H₄³⁺ as a regular tetrahedron: a lower bound from the local energy, built term by term

An electron moves around these fixed nuclei, with positions (x, y, z) in bohr:
  1: charge 1 at (1.2, 0, 0.85)
  2: charge 1 at (0, 1.2, −0.85)
  3: charge 1 at (0, −1.2, −0.85)
  4: charge 1 at (−1.2, 0, 0.85)
E is the ground-state energy. In atomic units, without the constant repulsion between the nuclei, H = −∇²/2 + V, where V is the sum over the nuclei of −(charge)/(distance from the nucleus). Write Δ for ∇².
A variational calculation with many Gaussians gives E ≈ −2.0518 (computed). The task is to prove a lower bound without a basis set.

Terms that are alike share a coefficient, and are written as sums:
  Σ is over all the nuclei
  Σ_K is over the pairs (1, 2), (1, 3), (1, 4), (2, 3), (2, 4) and (3, 4), 2.4 apart
  Σ_T is over the triples (1, 2, 3), (1, 2, 4), (1, 3, 4) and (2, 3, 4)
Inside a sum, a, b and d are the electron's distances from the first, second and third nucleus. So |∇a| = 1 and Δa = 2/a, and c = ∇a·∇b is the cosine of the angle between the directions to the two nuclei. Also r² = x² + y² + z².

The local energy of φ = exp(−S) is
  W = Hφ/φ = V + ΔS/2 − |∇S|²/2.
For any state ψ, integration by parts gives ⟨ψ|H − W|ψ⟩ = ∫|∇ψ − ψ∇φ/φ|²/2 ≥ 0, so E ≥ inf W (Barta's inequality). Here S must be finite inside the region. It may have cusps, but no kink across a surface, which would add a delta function to W. W is concave in the coefficients of S, so optimizing them is a convex problem with one constraint for each configuration, and only a few constraints are active. Adding a multiple of f to S changes W at the rate Δf/2 − ∇S·∇f. It can raise the best bound by at most its coefficient times the sum of these rates, weighted by the active constraints' Lagrange multipliers. Limits are for ε → 0⁺. Where W diverges, the constraint is that its leading coefficient is not negative, and the rates are those of that coefficient. The rates use the printed coefficients. Multipliers and optimized values are only computed. The multipliers add up to 1, apart from those where W diverges, and negligible ones are left out. “Proved” means that W ≥ the bound was verified for all configurations by interval arithmetic on boxes, with 1/r as a coordinate far away, and with each pole bounded through its coefficient. Proved bounds are rounded down, and the gaps and their percentages come from the bounds and E as printed.

Start with S = α Σ(a), a product of orbitals on all the nuclei. W's poles at the nuclei must not be negative, so α ≥ 1. But far away all the ∇a are parallel, so |∇S|² tends to at least 16, and the best bound is only −8. S needs each cusp only near its own nucleus.

Each new term comes from a scan of simple ones, with additive constants sized from the variational calculation. Every candidate in turn is added, with all the coefficients roughly optimized, and one is picked by how close its bound comes to the computed E, with a penalty for a long formula. The other candidates shown are sampled afterwards, favouring those that gain, but leaving out any that beat it or nearly tie. Pairs of the candidates shown are tried too, though some may be skipped. A pair is kept only if it looks clearly better than those tried that include the term picked and have no tiny coefficient. The search also tries dropping a term that it added earlier, or changing any additive constant in it. These tries are reported only when they are adopted.

Round 1. About 60 candidates are tried for a term βf, including these:
  f = Σ_K(ln(a + b)), Δf = Σ_K(2/(a(a + b)) + 2/(b(a + b)) − 2(1 + c)/(a + b)²).
  f = ln(Σ(1/(5 + a)²)), for which, with m for the sum, ∇m = Σ((−2/(5 + a)³)∇a), Δm = Σ(6/(5 + a)⁴ − 4/(a(5 + a)³)) and Δf = Δm/m − |∇m|²/m².
  f = Σ_K(ln(2 + (a − b)²)), Δf = Σ_K(4(a − b)/(a(2 + (a − b)²)) − 4(a − b)/(b(2 + (a − b)²)) + 4(1 − c)/(2 + (a − b)²) + 8(a − b)²(c − 1)/(2 + (a − b)²)²).
  f = Σ_K(1/(a + b)), Δf = Σ_K(−2/(a(a + b)²) − 2/(b(a + b)²) + 4(1 + c)/(a + b)³).
  f = ln(Σ(exp(−0.8a))), for which, with m for the sum, ∇m = Σ((−0.8 exp(−0.8a))∇a), Δm = Σ((0.64 − 1.6/a) exp(−0.8a)) and Δf = Δm/m − |∇m|²/m².
  f = Σ_K(ln(5 + (a − b)²)), Δf = Σ_K(4(a − b)/(a(5 + (a − b)²)) − 4(a − b)/(b(5 + (a − b)²)) + 4(1 − c)/(5 + (a − b)²) + 8(a − b)²(c − 1)/(5 + (a − b)²)²).
With all the coefficients optimized again:
  f | best β | bound
  Σ_K(ln(a + b)) | 1.6 | −4.42
  ln(Σ(1/(5 + a)²)) | −9.4 | −2.21
  Σ_K(ln(2 + (a − b)²)) | −0.24 | −3.07
  Σ_K(1/(a + b)) | −4.1 | −4.59
  ln(Σ(exp(−0.8a))) | −1.8 | −2.12
  Σ_K(ln(5 + (a − b)²)) | −0.39 | −2.60
Keep ln(Σ(exp(−0.8a))), so that S = α Σ(a) + β ln(Σ(exp(−0.8a))).
With β = −1.8 and α = 0.073, E ≥ −2.119 is proved, which leaves a gap of 0.067 to the computed E.
At the optimum, the active constraints are:
  (1) (0, 0, 0), 1.5 from nuclei 1, 2, 3 and 4: multiplier 0.54
  (2) (1.67, 0, 1.19), 0.58 from nucleus 1: multiplier 0.46

Round 2. About 55 candidates are tried for a term γf, including these:
  f = Σ_K((a − b)²), Δf = Σ_K(12 − 4a/b − 4b/a − 4c).
  f = Σ(ln(1 + a)), Δf = Σ(2/(a(1 + a)) − 1/(1 + a)²).
  f = Σ_K(ab/(a + b)), Δf = Σ_K(2a/(b(a + b)) + 2b/(a(a + b)) + 2c/(a + b) − 2a(2 + c)/(a + b)² − 2b(2 + c)/(a + b)² + 4ab(1 + c)/(a + b)³).
  f = Σ_K(ln(5 + (a − b)²)).
  f = ln(Σ(exp(−2a))), for which, with m for the sum, ∇m = Σ((−2 exp(−2a))∇a), Δm = Σ((4 − 4/a) exp(−2a)) and Δf = Δm/m − |∇m|²/m².
  f = Σ(ln(5 + a²)), Δf = Σ(6/(5 + a²) − 4a²/(5 + a²)²).
  f = Σ_T(abd/(a + b + d)²).
With all the coefficients optimized again:
  f | rates at (1), (2) | weighted sum | best γ | bound
  Σ_K((a − b)²) | 16, −14 | 2.2 | 0.0093 | −2.099
  Σ(ln(1 + a)) | 0.77, −1.1 | −0.090 | −0.14 | −2.106
  Σ_K(ab/(a + b)) | 0.68, −2.1 | −0.60 | −0.049 | −2.093
  Σ_K(ln(5 + (a − b)²)) | 3.2, −1.2 | 1.2 | 0.048 | −2.080
  ln(Σ(exp(−2a))) | 0.64, −0.069 | 0.31 | 0.073 | −2.096
  Σ(ln(5 + a²)) | 1.34, −1.31 | 0.12 | 0.22 | −2.094
  Σ_T(abd/(a + b + d)²) | −0.10, −0.24 | −0.16 | −0.19 | −2.092
Keep Σ_K(ln(5 + (a − b)²)), so that S = α Σ(a) + β ln(Σ(exp(−0.8a))) + γ Σ_K(ln(5 + (a − b)²)).
With γ = 0.05, β = −1.93 and α = 0.028, E ≥ −2.08 is proved, which leaves a gap of 0.028.
At the optimum, the active constraints are:
  (1) (0.51, 0.74, 0.89), 1.0 from nucleus 1: multiplier 0.85
  (2) (1.5, 0, 1.1), 0.39 from nucleus 1: multiplier 0.15

Round 3. About 50 candidates are tried for a term δf, including these:
  f = Σ_K(ab/(0.3 + a + b)), Δf = Σ_K(2a/(b(0.3 + a + b)) + 2b/(a(0.3 + a + b)) + 2c/(0.3 + a + b) − 2a(2 + c)/(0.3 + a + b)² − 2b(2 + c)/(0.3 + a + b)² + 4ab(1 + c)/(0.3 + a + b)³).
  f = √(5 + r²), Δf = 3/√(5 + r²) − r²/((5 + r²)√(5 + r²)).
  f = Σ(a²/(3 + a)), Δf = Σ(6/(3 + a) − 6a/(3 + a)² + 2a²/(3 + a)³).
  f = Σ_K((a − b)⁴), Δf = Σ_K(8(a − b)³/a − 8(a − b)³/b + 24(1 − c)(a − b)²).
  f = Σ_K(ln(2 + (a − b)²)).
  f = ln(Σ(1/(3 + a))), for which, with m for the sum, ∇m = Σ((−1/(3 + a)²)∇a), Δm = Σ(2/(3 + a)³ − 2/(a(3 + a)²)) and Δf = Δm/m − |∇m|²/m².
  f = ln(Σ(1/(10 + a²))), for which, with m for the sum, ∇m = Σ((−2a/(10 + a²)²)∇a), Δm = Σ(8a²/(10 + a²)³ − 6/(10 + a²)²) and Δf = Δm/m − |∇m|²/m².
With all the coefficients optimized again:
  f | rates at (1), (2) | weighted sum | best δ | bound
  Σ_K(ab/(0.3 + a + b)) | −0.091, 0.037 | −0.072 | −0.033 | −2.0783
  √(5 + r²) | 0.13, −0.56 | 0.027 | 0.84 | −2.0573
  Σ(a²/(3 + a)) | 0.42, −1.5 | 0.13 | 0.18 | −2.0610
  Σ_K((a − b)⁴) | 28, −280 | −18 | −0.000089 | −2.0790
  Σ_K(ln(2 + (a − b)²)) | 0.22, −2.6 | −0.20 | −0.0032 | −2.0792
  ln(Σ(1/(3 + a))) | 0.0042, 0.034 | 0.0087 | 1.7 | −2.0679
  ln(Σ(1/(10 + a²))) | −0.041, 0.14 | −0.014 | −1.4 | −2.0646
Keep √(5 + r²), so that S = α Σ(a) + β ln(Σ(exp(−0.8a))) + γ Σ_K(ln(5 + (a − b)²)) + δ√(5 + r²).
With δ = 0.84, γ = 0.035, β = −2.201 and α = −0.1762, E ≥ −2.0575 is proved, which leaves a gap of 0.0057.
At the optimum, the active constraints are:
  (1) (0.72, 0.38, −0.95), 1.1 from nucleus 2: multiplier 0.85
  (2) (0.7, 1.5, 1.6), 1.8 from nucleus 1: multiplier 0.15
  (3) (ε, 1.2, −0.85), on nucleus 2: εW → α − 0.556β − 1.34γ − 1 (to three digits), multiplier 0.31

Round 4. About 30 candidates are tried for a term ηf, including these:
  f = √(0.5 + r²), Δf = 3/√(0.5 + r²) − r²/((0.5 + r²)√(0.5 + r²)).
  f = ln(Σ(1/(0.5 + a)²)), for which, with m for the sum, ∇m = Σ((−2/(0.5 + a)³)∇a), Δm = Σ(6/(0.5 + a)⁴ − 4/(a(0.5 + a)³)) and Δf = Δm/m − |∇m|²/m².
  f = Σ(ln(0.5 + a²)), Δf = Σ(6/(0.5 + a²) − 4a²/(0.5 + a²)²).
  f = Σ_K((a − b)⁴).
With all the coefficients optimized again:
  f | rates at (1), (2), (3) | weighted sum | best η | bound
  √(0.5 + r²) | 0.025, −0.95, 0 | −0.12 | −0.031 | −2.0549
  ln(Σ(1/(0.5 + a)²)) | 0.38, 0.77, −3.7 | −0.71 | −0.0044 | −2.0559
  Σ(ln(0.5 + a²)) | −0.24, −2.9, 0 | −0.64 | −0.0043 | −2.0559
  Σ_K((a − b)⁴) | 23, 1.6, −170 | −33 | −0.00015 | −2.0540
Keep Σ_K((a − b)⁴), so that S = α Σ(a) + β ln(Σ(exp(−0.8a))) + γ Σ_K(ln(5 + (a − b)²)) + δ√(5 + r²) + η Σ_K((a − b)⁴).
With η = −0.00015, δ = 0.82, γ = 0.02, β = −2.07 and α = −0.14605, E ≥ −2.054 is proved, which leaves a gap of 0.0022.
At the optimum, the active constraints are:
  (1) (0.46, 0.51, 0.73), 0.91 from nucleus 1: multiplier 0.59
  (2) (1.4, 1, 1.7), 1.3 from nucleus 1: multiplier 0.26
  (3) (1.06, 0, 1.16), 0.34 from nucleus 1: multiplier 0.15

Round 5. About 20 candidates are tried for a term ζf, including these:
  f = ln(Σ(1/(0.5 + a))), for which, with m for the sum, ∇m = Σ((−1/(0.5 + a)²)∇a), Δm = Σ(2/(0.5 + a)³ − 2/(a(0.5 + a)²)) and Δf = Δm/m − |∇m|²/m².
  f = Σ_K(ln(2 + (a − b)²)).
  f = 1/(0.5 + r²), Δf = 8r²/(0.5 + r²)³ − 6/(0.5 + r²)².
  f = ln(Σ(1/(1 + a²))), for which, with m for the sum, ∇m = Σ((−2a/(1 + a²)²)∇a), Δm = Σ(8a²/(1 + a²)³ − 6/(1 + a²)²) and Δf = Δm/m − |∇m|²/m².
  f = 1/Σ(a), for which, with m for the sum, ∇m = Σ((1)∇a), Δm = Σ(2/a) and Δf = 2|∇m|²/m³ − Δm/m².
  f = ln(Σ(1/(0.5 + a)²)).
With all the coefficients optimized again:
  f | rates at (1), (2), (3) | weighted sum | best ζ | bound
  ln(Σ(1/(0.5 + a))) | −0.0223, 0.426, −0.545 | 0.016 | 0.0035 | −2.05391
  Σ_K(ln(2 + (a − b)²)) | 0.77, −0.52, −3.6 | −0.22 | −0.00085 | −2.05383
  1/(0.5 + r²) | 0.35, 0.20, 0.38 | 0.32 | 0.0014 | −2.05357
  ln(Σ(1/(1 + a²))) | −0.139, 0.798, −1.06 | −0.034 | no gain (meaning under about 1% of what is left to gain)
  1/Σ(a) | −0.021, 0.042, 0.0053 | −0.00068 | no gain
  ln(Σ(1/(0.5 + a)²)) | 0.13, 0.98, −1.9 | 0.047 | 0.0010 | −2.05392
Keep 1/(0.5 + r²), so that S = α Σ(a) + β ln(Σ(exp(−0.8a))) + γ Σ_K(ln(5 + (a − b)²)) + δ√(5 + r²) + η Σ_K((a − b)⁴) + ζ/(0.5 + r²).
With ζ = 0.0013, η = −0.00013, δ = 0.82, γ = 0.022, β = −2.084 and α = −0.14893, E ≥ −2.05362 is proved, which leaves a gap of 0.0018.

In all, S = −0.14893 Σ(a) − 2.084 ln(Σ(exp(−0.8a))) + 0.022 Σ_K(ln(5 + (a − b)²)) + 0.82√(5 + r²) − 0.00013 Σ_K((a − b)⁴) + 0.0013/(0.5 + r²)
gives E ≥ −2.05362. The gap is 0.089% of the binding energy, −E.